Two protons and three neutrons in the 0f7/2 shell with a schematic force: bounds on the lowest I = 1/2, T = 1/2 level

Two protons and three neutrons occupy one j = 7/2 orbit, a finite basis of 16 states. In MeV,
H = 2 n₀ + n₁ − n₂ + 3 n₃ + 2 n₄ + 3 n₅ + 2 n₆ − 3 n₇,
where n_J counts the pairs of angular momentum J = 0, …, 7 (isospin 1 for even J, 0 for odd). Bound E, the lowest of the three levels with total spin I = 1/2 and isospin T = 1/2.

Bounds are rounded outwards (lower ones down, upper ones up), and the certificate's collected terms down. Gaps and percentages come from the printed numbers.

⟨H⟩ depends only on the mean n_J ≥ 0, so minimizing it under any conditions that every state obeys bounds E from below. There are 5·4/2 = 10 pairs, so E ≥ 10·(−3) = −30. Written as a sum over pairs, T² fixes Y = n₀ + n₂ + n₄ + n₆ at T(T + 1)/2 + 3·5·3/8 = 6. Likewise I² fixes X = 2 n₁ + 6 n₂ + 12 n₃ + 20 n₄ + 30 n₅ + 42 n₆ + 56 n₇ at I(I + 1) + 5·3·j(j + 1) = 3/4 + 945/4 = 237. These sum rules give −16.30, at n₁ = 23/54, n₂ = 6 and n₇ = 193/54.

The square of the rank-k multipole operator (k = 2, …, 7) can't be negative. Recoupled into pairs, it is G_k = 5 + 2 Σ R_k(J) n_J ≥ 0, with R_k(J) = −8(−1)^J{7/2 7/2 J; 7/2 7/2 k} (a 6j symbol). The isovector one (k ≥ 1) is G′_k = 15 + 2 (Σ_(J even) − 3 Σ_(J odd)) R_k(J) n_J ≥ 0. The SO(5) quasi-spin Casimir gives n₀ = [(5 − v)(17 − v)/4 + t(t + 1) − 3/4]/8 at seniority v and reduced isospin t. State counting allows (v, t) = (3, 1/2) and (5, 1/2), with n₀ = 7/8 and 0, so n₀ ≤ 7/8.

Of these 14 inequalities the minimum violates one. Each step imposes the violated one that raises the bound most. Bounds come from the unrounded minima.
1. G′₁ = 15 − (126 n₀ − 354 n₁ + 102 n₂ − 234 n₃ + 46 n₄ − 18 n₅ − 42 n₆ + 294 n₇)/63 is −9 there. Imposing G′₁ ≥ 0 gives E ≥ −10.72, at n₁ ≈ 1.08, n₂ = 321/64, n₆ = 63/64 and n₇ ≈ 2.92.
Now all 14 hold. For a certificate, subtract the conditions with rounded multipliers, collect terms, and give all 10 pairs the lowest coefficient:
H ≥ H − 0.62 G′₁ − 2.31 (Y − 6) − 0.044 (X − 237)
≥ 14.9880 + 0.9300 n₀ − 2.5719 n₁ − 2.5702 n₂ + 0.1691 n₃ − 0.7374 n₄ + 1.5028 n₅ − 2.5714 n₆ − 2.5707 n₇
≥ 14.9880 − 10·2.5719 ≥ −10.74. The unrounded certificate, which isn't printed, proves the stronger −10.72.
Leaving out one group at a time, the linear program falls to −16.30 without the G′_k, and can spare seniority, the even-rank G_k or the odd-rank G_k.

Trial states in this sector bound E from above. One of greatest G₂, with n_J ≈ 0.41, 0.57, 1.73, 1.22, 3.04, 0.32, 0.82, 1.89, gives E ≤ 6.33. The best I = 1/2, T = 1/2 vector in 133 determinants (80 ms), with n_J ≈ 0.11, 0.38, 2.28, 0.90, 3.34, 0.71, 0.27, 2.01, gives E ≤ 4.36. The best vector's excess of 15.10 MeV over −10.74 comes from the certificate's terms (multiplier times value in the unrounded state), led by 1.8345·3.34 for n₄ (41%), 0.62·5.17 for G′₁ (21%), 4.0747·0.711 for n₅ (19%), 2.741·0.899 for n₃ (16%) and 3.5019·0.111 for n₀ (3%).

For O of the form a†a†a† (T1) or a†a†a (T2), the three-body terms of O†O + OO† ≥ 0 cancel, which leaves 37 matrix conditions on the n_J, of size ≤ 8. Step 1 violates ten, above all T2 at rank 9/2 and isospin 1/2. That one implies 54 n₀ + 60 n₁ − 23 n₂ + 174 n₃ + 5 n₄ + 77 n₅ + 31 n₆ − 40 n₇ ≥ 0, where step 1 has −137, and this cut alone gives −7.90. With all 37, a minimum (uncertified) has n_J ≈ 0.19, 0.87, 4.39, 0.60, 0.00, 0.00, 1.43, 2.53.
conditions | E ≥ | gap | time
sum rules | −16.30 | 359% | <1 ms
linear program | −10.72 | 262% | 1 ms
+ T1 | −10.72 | 262% | 30 ms
+ T2 | −6.09 | 181% | 70 ms
Gaps to the upper bound are shares of the 5.76 MeV of binding below 10.12, the mean energy of all T = 1/2 states. So −6.09 ≤ E ≤ 4.36 MeV, with the lower bound from the T2 row, whose own certificate isn't printed.

Nearby spins have these numbers of levels, two lower bounds and upper bound.
I | levels | linear program | + T1, T2 | E ≤
1/2 | 3 | −10.72 | −6.09 | 4.36
3/2 | 6 | −10.59 | −6.28 | 3.00
5/2 | 8 | −10.37 | −6.43 | −2.04
7/2 | 10 | −10.06 | −6.17 | −1.52
9/2 | 10 | −9.67 | −5.81 | −0.37
11/2 | 10 | −9.18 | −5.35 | 1.40
13/2 | 9 | −8.61 | −4.78 | 2.30
15/2 | 8 | −7.95 | −4.09 | 2.08
The lowest T = 1/2 level lies at or below −2.04. Run on all 14 possible spins, listed or not, the linear program excludes none. Adding T1 and T2 leaves I ≤ 19/2, the least bound among the rest being −1.03 at I = 21/2.